N-representability conditions along a potential curve: starting from one C–C π bond and one N–N π bond of the cation C=C1N=[NH+]C1S

We compare three geometries.
A. The cation C₃H₅N₂S⁺ (SMILES C=C1N=[NH+]C1S, with its heavy atoms numbered from the left). Bond lengths in Å: C1–C2 1.33; N3–N4 1.27.
B. The cation C₃H₅N₂S⁺, with its C2–N3 bond stretched from 1.40 to 1.80 Å. Bond lengths in Å: C1–C2 1.29; N3–N4 1.24.
C. The cation C₃H₅N₂S⁺, with its C2–N3 bond stretched from 1.40 to 2.20 Å. Bond lengths in Å: C1–C2 1.27; N3–N4 1.21.

We keep 4 electrons in 4 atom-centred combinations of RHF/6-31G* orbitals, and freeze the other 48. They are 1 = p(C1), 2 = p(C2), 3 = p(N3), 4 = p(N4).

H = Σ h_pq E_pq + ½ Σ (pq|rs)(E_pq E_rs − δ_qr E_ps), where E_pq = a_p†a_q + b_p†b_q, and a and b annihilate up and down electrons. Our bounds are for this finite model, defined by these rounded integrals, with h_pq = h_qp, (pq|rs) = (qp|rs) = (rs|pq) and all others zero. All energies are in millihartree. H leaves out the nuclear repulsion and the frozen electrons' energy, which change with the geometry, so only the gaps can be compared between geometries. Each integral is given at A/B/C.
h11 = −1194/−1212/−1230, h22 = −1528/−1490/−1482, h33 = −1638/−1510/−1369, h44 = −1721/−1680/−1650, h12 = −143/−158/−167, h13 = 15/8/3, h14 = 1/−2/−4, h23 = −134/−63/−29, h24 = −14/−8/−3, h34 = −161/−173/−179
(11|11) = 618/619/621, (11|22) = 338/344/349, (11|33) = 202/181/163, (11|44) = 158/154/151, (22|22) = 633/630/638, (22|33) = 333/272/229, (22|44) = 252/238/224, (33|33) = 736/730/736, (33|44) = 369/377/382, (44|44) = 715/723/721
(12|12) = 6/6/6, (23|23) = 4/1/0, (34|34) = 6/6/7
(11|12) = −10/−9/−7, (11|13) = 1/−1/−2, (11|14) = 4/1/0, (11|23) = −3/−3/−2, (11|24) = −3/−2/−2, (22|12) = −11/−10/−8, (22|13) = 1/0/0, (22|14) = −1/0/0, (22|23) = −5/−5/−4, (22|24) = 1/−2/−2, (22|34) = 1/2/2, (33|12) = −4/−2/−1, (33|13) = 1/0/−1, (33|23) = −8/−6/−3, (33|24) = 5/3/2, (33|34) = −10/−10/−11, (44|12) = −3/−3/−3, (44|13) = −1/0/1, (44|14) = 6/3/1, (44|23) = 0/1/1, (44|24) = 4/0/−1, (44|34) = −8/−10/−11
(12|24) = −1/0/0, (23|34) = 1/1/0

We want one set of conditions that bounds the energy E of the lowest singlet well at all three geometries. Which are needed where? The variational 2-RDM (two-electron reduced density matrix) lower bound, or bootstrap, is a semidefinite program. Its unknowns are the one- and two-body moments (expectation values), and it minimizes ⟨H⟩ under conditions that the true state meets. The moments that it finds, the minimizer, need not be those of any state. They can be taken real, and averaged over spin rotations. We start with the sum rules ⟨N⟩ = 4, ⟨E_pq N⟩ = 4⟨E_pq⟩ and ⟨S²⟩ = 0, and with ⟨O†O⟩ ≥ 0 for every O that removes two electrons (the P condition), adds two (Q) or moves one (G). At each step we try further conditions, going on to larger ones, up to a limit, if none gains much. We shortlist them by their results, and from that list keep the cheapest that lowers the largest gap at least two thirds as much as the best.

For orbital 1, say, α1 = a1†a1, β1 = b1†b1, α1′ = 1 − α1, n1 = E11, m1 = 2 − n1, q1 = n1 − 1, S1 is its spin, and s1 projects on single occupation. Numbers are computed in floating point unless they are called proved. Proved bounds are rounded outwards. Unproved energies and gains can be off by 1 in their last digit, as we round them so that they add up. Working uses the printed numbers, an expectation value given without working uses the unrounded moments, and a 0 may be a small number rounded.

The upper bounds come from trial states. Their main configurations are given as the number of electrons in each orbital, with their weights rounded down.
At A, the lowest singlet eigenvector is at −4916.194, with 1111 37.6%, 1102 16.8%, 0211 13.2%, 0202 7.6%, 2011 4.6%, 1012 3.3%.
At B, the lowest singlet eigenvector is at −4818.038, with 1111 41.4%, 1102 20.3%, 0211 14.0%, 0202 7.1%, 2011 6.4%, 1120 3.7%.
At C, the lowest singlet eigenvector is at −4762.764, with 1111 37.8%, 1102 25.3%, 0211 13.2%, 0202 8.7%, 2011 5.9%, 2002 4.0%.

Step 1. P, Q and G leave gaps of 2.270, 0.167 and 0.020.

We look at A. We show a few of the moments, rounded, in units of 10⁻⁴. We mostly pick ones that differ a lot from the trial state's, or that a test below depends on.
moment | meaning | trial state | minimizer
q1q3 | excess electrons in p(C1) times excess electrons in p(N3) | 302 | 384
q2q4 | excess electrons in p(C2) times excess electrons in p(N4) | 174 | 299
S1·S3 | spin correlation of p(C1) and p(N3) | 262 | 329
S1·S4 | spin correlation of p(C1) and p(N4) | −989 | −1063
S2·S3 | spin correlation of p(C2) and p(N3) | −907 | −1031
E32 | an electron from p(C2) to p(N3) | 3932 | 4006
E21² | a pair from p(C1) to p(C2) | 2445 | 2366
Against the trial state, the minimizer changes the terms of H that move no electrons by −4.63. Among the others, it saves most on moving an electron from p(C2) to p(N3) (−2.09).

To find the numbered tests, we scan thousands of simple inequalities at the minimizer, and pick a few that it breaks, favouring short ones with a large estimated gain.

Erdahl's T2 condition is ⟨O†O + OO†⟩ ≥ 0 for any sum O of products of a creator followed by two annihilators. The three-body terms cancel.
(1) This tests the amplitude for moving an electron from p(C2) to p(N4) with the T2 operators u = b3†a1a2, v = b4†a1a2 and w = b3†a1a4, writing (u,v) for ⟨u†v + vu†⟩.
(u,u) = ⟨α1α2β3′ + α1′α2′β3⟩ = ⟨¼ + ¼ q1q2 − ¼ q1q3 − ¼ q2q3 + ⅓ S1·S2 + ⅓ S1·S3 + ⅓ S2·S3⟩ = 332
(v,v) = ⟨α1α2β4′ + α1′α2′β4⟩ = ⟨¼ + ¼ q1q2 − ¼ q1q4 − ¼ q2q4 + ⅓ S1·S2 + ⅓ S1·S4 + ⅓ S2·S4⟩ = 353
(w,w) = ⟨α1β3′α4 + α1′β3α4′⟩ = ⟨¼ − ¼ q1q3 + ¼ q1q4 − ¼ q3q4 + ⅓ S1·S3 + ⅓ S1·S4 + ⅓ S3·S4⟩ = 1320
(u,v) = ⟨b4†b3 − b4†b3α1 − b4†b3α2⟩ = ⟨−⅙ E43 − ⅓ E43q1 − ⅓ E43q2 − ⅙ E13E41 − ⅙ E23E42⟩ = 275
(u,w) = ⟨a4†a2α1 − a4†a2β3⟩ = ⟨−⅙ E42 + ⅙ E42q1 − ⅓ E42q3 − ⅙ E12E41 − ⅙ E32E43⟩ = 560
(v,w) = ⟨−a4†b4†b3a2⟩ = ⟨−½ E42E43⟩ = 177
For O = 9u − 5v − 3w, (O,O) = 81(332) + 25(353) + 9(1320) − 90(275) − 54(560) + 30(177) = −2083, which is impossible. The trial state gives 533. Mixing in 2083/2616 ≈ 80% of the trial state would repair it, so alone it can close at most that much of the gap.

We look at B. The unit is now 10⁻⁵.
moment | meaning | trial state | minimizer
q2q4 | excess electrons in p(C2) times excess electrons in p(N4) | 2991 | 3513
S1·S3 | spin correlation of p(C1) and p(N3) | 771 | 1267
S1·S4 | spin correlation of p(C1) and p(N4) | −1679 | −2240
S2·S3 | spin correlation of p(C2) and p(N3) | −1432 | −2076
E32 | an electron from p(C2) to p(N3) | 14028 | 14413
Against the trial state, the minimizer changes the terms of H that move no electrons by −0.386. Among the others, it saves most on moving an electron from p(C2) to p(N3) (−0.524).

(2) This tests the amplitude for moving an electron from p(C2) to p(N4) with the T2 operators u = b4†a1a2, v = b3†a1a2 and w = b3†a1a3.
(u,u) = ⟨α1α2β4′ + α1′α2′β4⟩ = ⟨¼ + ¼ q1q2 − ¼ q1q4 − ¼ q2q4 + ⅓ S1·S2 + ⅓ S1·S4 + ⅓ S2·S4⟩ = 446
(v,v) = ⟨α1α2β3′ + α1′α2′β3⟩ = ⟨¼ + ¼ q1q2 − ¼ q1q3 − ¼ q2q3 + ⅓ S1·S2 + ⅓ S1·S3 + ⅓ S2·S3⟩ = 498
(w,w) = ⟨α1α3β3′ + α1′α3′β3⟩ = ⟨½ s3 + ⅔ S1·S3⟩ = 32279
(u,v) = ⟨b4†b3 − b4†b3α1 − b4†b3α2⟩ = ⟨−⅙ E43 − ⅓ E43q1 − ⅓ E43q2 − ⅙ E13E41 − ⅙ E23E42⟩ = 234
(u,w) = ⟨−a3†b4†b3a2⟩ = ⟨−⅙ E42 − ⅙ E42q3 − ⅓ E32E43⟩ = −3647
(v,w) = ⟨a3†a2α1 − a3†a2β3⟩ = ⟨⅙ E32 − ½ E32n3 + ⅙ E32q1 − ⅙ E12E31⟩ = −393
For O = 9u − 3v + w, (O,O) = 81(446) + 9(498) + 32279 − 54(234) + 18(−3647) − 6(−393) = −3037, which is impossible. The trial state gives 606.

Braces limit O to some orbitals. Doublet or quartet limits O to that spin. We can ask that a few orbitals have a positive reduced density matrix, with only the electron numbers and spins that the other orbitals can complete. Its higher moments are new unknowns, shared with any other condition on those orbitals.
A condition's cost is its number of Lagrange multipliers: one for an equation or inequality, and r(r + 1)/2 for each spin block with r rows, which makes 424 for P, Q and G. Its gain is the rise in the bound when we add it and solve again.
To search for good orbitals for a type of condition, we estimate the gains of many choices at one geometry, solve with up to three of the most promising, and list the best at that geometry. Other candidates may just take the orbitals of a numbered test. In all we solve with 13 conditions, and list 7.
condition | cost | gain at A | gain at B | gain at C | largest gap
(1) alone | 1 | 0.527 | 0.000 | 0.000 | 1.743
quartet T2 on {1,2} | 3 | 0.000 | 0.000 | 0.000 | 2.270
(1) with any coefficients | 6 | 0.565 | 0.014 | 0.002 | 1.705
(2) with any coefficients | 6 | 0.061 | 0.081 | 0.004 | 2.209
density matrix of {1,2} | 15 | 0.187 | 0.024 | 0.000 | 2.083
(2) for every choice of orbitals | 24 | 0.000 | 0.069 | 0.000 | 2.270
T2 on {1,2} | 39 | 0.000 | 0.000 | 0.000 | 2.270
We keep (1) alone, and the gaps become 1.743, 0.167 and 0.020.

Step 2. The largest gap is at A. The unit is now 10⁻⁴.
moment | meaning | trial state | minimizer
q1q3 | excess electrons in p(C1) times excess electrons in p(N3) | 302 | 352
S1·S3 | spin correlation of p(C1) and p(N3) | 262 | 354
S1·S4 | spin correlation of p(C1) and p(N4) | −989 | −1109
S2·S3 | spin correlation of p(C2) and p(N3) | −907 | −1027
E32 | an electron from p(C2) to p(N3) | 3932 | 4040

(3) This tests the amplitude for moving an electron from p(C1) to p(N3) with the T2 operators u = b1†a3a4, v = b2†a3a4 and w = b1†a1a4.
(u,u) = ⟨β1′α3α4 + β1α3′α4′⟩ = ⟨¼ − ¼ q1q3 − ¼ q1q4 + ¼ q3q4 + ⅓ S1·S3 + ⅓ S1·S4 + ⅓ S3·S4⟩ = 298
(v,v) = ⟨β2′α3α4 + β2α3′α4′⟩ = ⟨¼ − ¼ q2q3 − ¼ q2q4 + ¼ q3q4 + ⅓ S2·S3 + ⅓ S2·S4 + ⅓ S3·S4⟩ = 390
(w,w) = ⟨α1β1′α4 + α1′β1α4′⟩ = ⟨½ s1 + ⅔ S1·S4⟩ = 2550
(u,v) = ⟨b2†b1 − b2†b1α3 − b2†b1α4⟩ = ⟨−⅙ E21 − ⅓ E21q3 − ⅓ E21q4 − ⅙ E31E23 − ⅙ E41E24⟩ = −250
(u,w) = ⟨−a3†a1β1 + a3†a1α4⟩ = ⟨−⅓ E31 + ½ E31m1 + ⅙ E31q4 − ⅙ E41E34⟩ = 828
(v,w) = ⟨−a3†b1†b2a1⟩ = ⟨−⅙ E32 − ⅙ E32q1 − ⅓ E12E31⟩ = −419
For O = 15u + 5v − 4w, (O,O) = 225(298) + 25(390) + 16(2550) + 150(−250) − 120(828) − 40(−419) = −2500, which is impossible. The trial state gives 957.

Three sets in braces give the orbitals for each of O's three factors.
We solve with 6 conditions, and list 4.
condition | cost | gain at A | gain at B | gain at C | largest gap
(3) with any coefficients | 6 | 0.211 | 0.003 | 0.000 | 1.532
quartet T2 on {1,2,4} | 45 | 0.630 | 0.056 | 0.006 | 1.113
T2 on {3,4}†{1}{2,4} | 46 | 0.191 | 0.036 | 0.002 | 1.552
T2 on {1,2}†{4}{1,3} | 46 | 0.290 | 0.008 | 0.000 | 1.453
We keep quartet T2 on {1,2,4}, and the gaps become 1.113, 0.111 and 0.014.

Step 3. The largest gap is at A.
moment | meaning | trial state | minimizer
S1·S3 | spin correlation of p(C1) and p(N3) | 262 | 330
S1·S4 | spin correlation of p(C1) and p(N4) | −989 | −1070
S2·S3 | spin correlation of p(C2) and p(N3) | −907 | −999
E32 | an electron from p(C2) to p(N3) | 3932 | 4030
E41 | an electron from p(C1) to p(N4) | −2967 | −3071

(4) This tests the amplitude for moving two electrons from p(C2) to p(C1) and p(N3) with the T2 operators u = b1†a1a2, v = b2†a1a3 and w = b3†a2a3.
(u,u) = ⟨α1β1′α2 + α1′β1α2′⟩ = ⟨½ s1 + ⅔ S1·S2⟩ = 493
(v,v) = ⟨α1β2′α3 + α1′β2α3′⟩ = ⟨¼ − ¼ q1q2 + ¼ q1q3 − ¼ q2q3 + ⅓ S1·S2 + ⅓ S1·S3 + ⅓ S2·S3⟩ = 1949
(w,w) = ⟨α2α3β3′ + α2′α3′β3⟩ = ⟨½ s3 + ⅔ S2·S3⟩ = 2468
(u,v) = ⟨−a3†b1†b2a2⟩ = ⟨−½ E12E32⟩ = −824
(u,w) = ⟨a1†b3†b1a3⟩ = ⟨−⅔ S1·S3⟩ = −220
(v,w) = ⟨−a1†b3†b2a2⟩ = ⟨−½ E12E32⟩ = −824
For O = 15u + 8v + 4w, (O,O) = 225(493) + 64(1949) + 16(2468) + 240(−824) + 120(−220) + 64(−824) = −1747, which is impossible. The trial state gives 1410. So alone it can close at most 1747/3157 ≈ 55% of the gap.

T1 is like T2, but for products of three annihilators. T2′ extends T2 by letting each of its two squares add its own single annihilators, on any of the same orbitals, to O.
We solve with 25 conditions, and list 10. From a long list like this one we also drop some at random, but never the best of all at that geometry.
condition | cost | gain at A | gain at B | gain at C | largest gap
(4) alone | 1 | 0.025 | 0.000 | 0.000 | 1.088
quartet T2 on {1,2} | 3 | 0.000 | 0.000 | 0.000 | 1.113
(4) with any coefficients | 6 | 0.025 | 0.000 | 0.000 | 1.088
density matrix of {1,2} | 15 | 0.002 | 0.006 | 0.000 | 1.111
T2 on {1,2} | 39 | 0.000 | 0.000 | 0.000 | 1.113
T2′ on {1,2}†{4}{1,3} | 146 | 0.067 | 0.004 | 0.000 | 1.046
all of T1 | 220 | 1.092 | 0.110 | 0.012 | 0.021
density matrices of {1,2,3}, {1,2,4} and {2,3,4} | 234 | 1.113 | 0.111 | 0.014 | 0.000
quartet T2 | 300 | 1.092 | 0.110 | 0.012 | 0.021
T2′ on {1,2,3,4}†{3}{1,4} | 336 | 0.388 | 0.043 | 0.005 | 0.725
We keep all of T1, and the gaps become 0.021, 0.001 and 0.002.

The non-parallelity error, the largest gap less the smallest, has gone from 2.250 to 0.020. For comparison, P, Q and G would leave 0.000, 0.000 and 0.000 with all of T2′ at a cost of 2928.

For the conditions that we kept, the Lagrange multipliers write H as a constant plus terms with nonnegative expectation values (a sum-of-squares certificate, too long to print). Rounding them and the trial states, checking in exact arithmetic and rounding the result outwards proves −4916.215 ≤ E(A) ≤ −4916.193, −4818.039 ≤ E(B) ≤ −4818.037 and −4762.766 ≤ E(C) ≤ −4762.763.
Evaluating the certificate in the trial state shows where the remaining gap at A is, rounded so as to add up: 0.006 in P, 0.006 in Q and 0.009 in G. The other conditions have under 0.001 each.